Frustrating spins 1 on a doubly bridged pair of tetrahedra

All 8 sites have spin s = 1. H = Σ J Sᵢ·Sⱼ over 14 bonds:
J = 4 on 1–3, 1–4, 2–3, 2–4, 5–8, 6–8
J = 1 on 3–6, 4–5, 7–8
J = x on 1–2, 3–4, 5–6, 5–7, 6–7
As x rises from 0, bound the first point x* at which the ground state's total spin changes.

Bounds are rounded outwards (lower ones down, upper ones up), and the intercepts and slopes of the states' lines are rounded up. Percentages come from the printed bounds.

Write H = A + xB. For x ≤ 0, Lieb–Mattis applies to the sublattices {1,2,5,6,7} and {3,4,8}, of spins 5×1 = 5 and 3×1 = 3, so S = 2. Let E be the lowest energy with S = 2, and F that of the other 8 sectors. Certified diagonalization (<0.1 s) gives, at x = 0:
S | multiplets | energy ≥ | slope ⟨B⟩ ≤
0 | 91 | −35.675 | 0.187
1 | 232 | −36.273 | 1.861
2 | 280 | −37.292 | 4.726
3 | 238 | −32.627 | 4.716
4 | 154 | −24.511 | 4.688
5 | 76 | −15.190 | 4.762
The 3 sectors left out have energy ≥ −2.920.

Split B into solvable pieces, with S(…) summing spins:
  0.5 S(5,6,7)² ≥ 0
  S₁·S₂ ≥ −1×(1 + 1) = −2
  S₃·S₄ ≥ −1×(1 + 1) = −2
Subtract the squares' s(s+1) terms, 1.5×2 = 3. So B ≥ −2 − 2 − 3 = −7. By Weyl, F ≥ −36.273 − 7x while E's state at x = 0 gives E ≤ −37.291 + 4.726x, so x* ≥ 1.018/11.726 ≥ 0.0868.

E and F are concave, so they lie above their chords and below their states' lines ⟨A⟩ + x⟨B⟩. The spin holds while one of E's lines is under F's chords, and has changed once one of F's lines is under E's chords. A coarse scan first finds the spin changed at x = 0.5, so start there.
x = 0.5: E ≥ −34.964 with line −37.248 + 4.57x, and F ≥ −35.598 (S = 0) with line −35.659 + 0.124x.
  −37.248 + 4.57x minus F's chord is −0.975 at 0 and 0.635 at 0.5, so x* ≥ 0.5×0.975/1.61 ≥ 0.302.
  −35.659 + 0.124x minus E's chord is 1.633 at 0 and −0.633 at 0.5, so x* ≤ 0.5×1.633/2.266 ≤ 0.361.
x = 0.33: E ≥ −35.747 with line −37.275 + 4.636x, and F ≥ −35.686 (S = 1) with line −36.247 + 1.703x.
  [0, 0.33] is safe: at worst, at 0.33, −35.745 < −35.686.
  −37.275 + 4.636x minus F's chord is −0.05912 at 0.33 and 0.641 at 0.5, so x* ≥ 0.33 + 0.17×0.05912/0.70012 ≥ 0.3443.
  −36.247 + 1.703x minus E's chord is 0.06199 at 0.33 and −0.4315 at 0.5, so x* ≤ 0.33 + 0.17×0.06199/0.49349 ≤ 0.3514.
x = 0.355: E ≥ −35.6304 with line −37.2728 + 4.6268x, and F ≥ −35.6434 (S = 1) with line −36.2442 + 1.6925x.
  −37.2728 + 4.6268x minus F's chord is −0.059956 at 0.33 and 0.013114 at 0.355, so x* ≥ 0.33 + 0.025×0.059956/0.07307 ≥ 0.3505.
  −36.2442 + 1.6925x minus E's chord is 0.061325 at 0.33 and −0.0129625 at 0.355, so x* ≤ 0.33 + 0.025×0.061325/0.0742875 ≤ 0.3507.

So 0.3505 ≤ x* ≤ 0.3507. The width is 0.057% of the lower end, and Weyl's bound reached 25% of that end. To first order in x, S = 1 would cross at (−36.273 + 37.292)/(4.726 − 1.861) ≈ 0.356. Classical spins start to cant near 0.444. Further diagonalization finds a ground state with S = 1 at x = 0.352; S = 0 at x = 0.5, 1, 1.5, 2, 3 and 5; S = 1 at x = 10.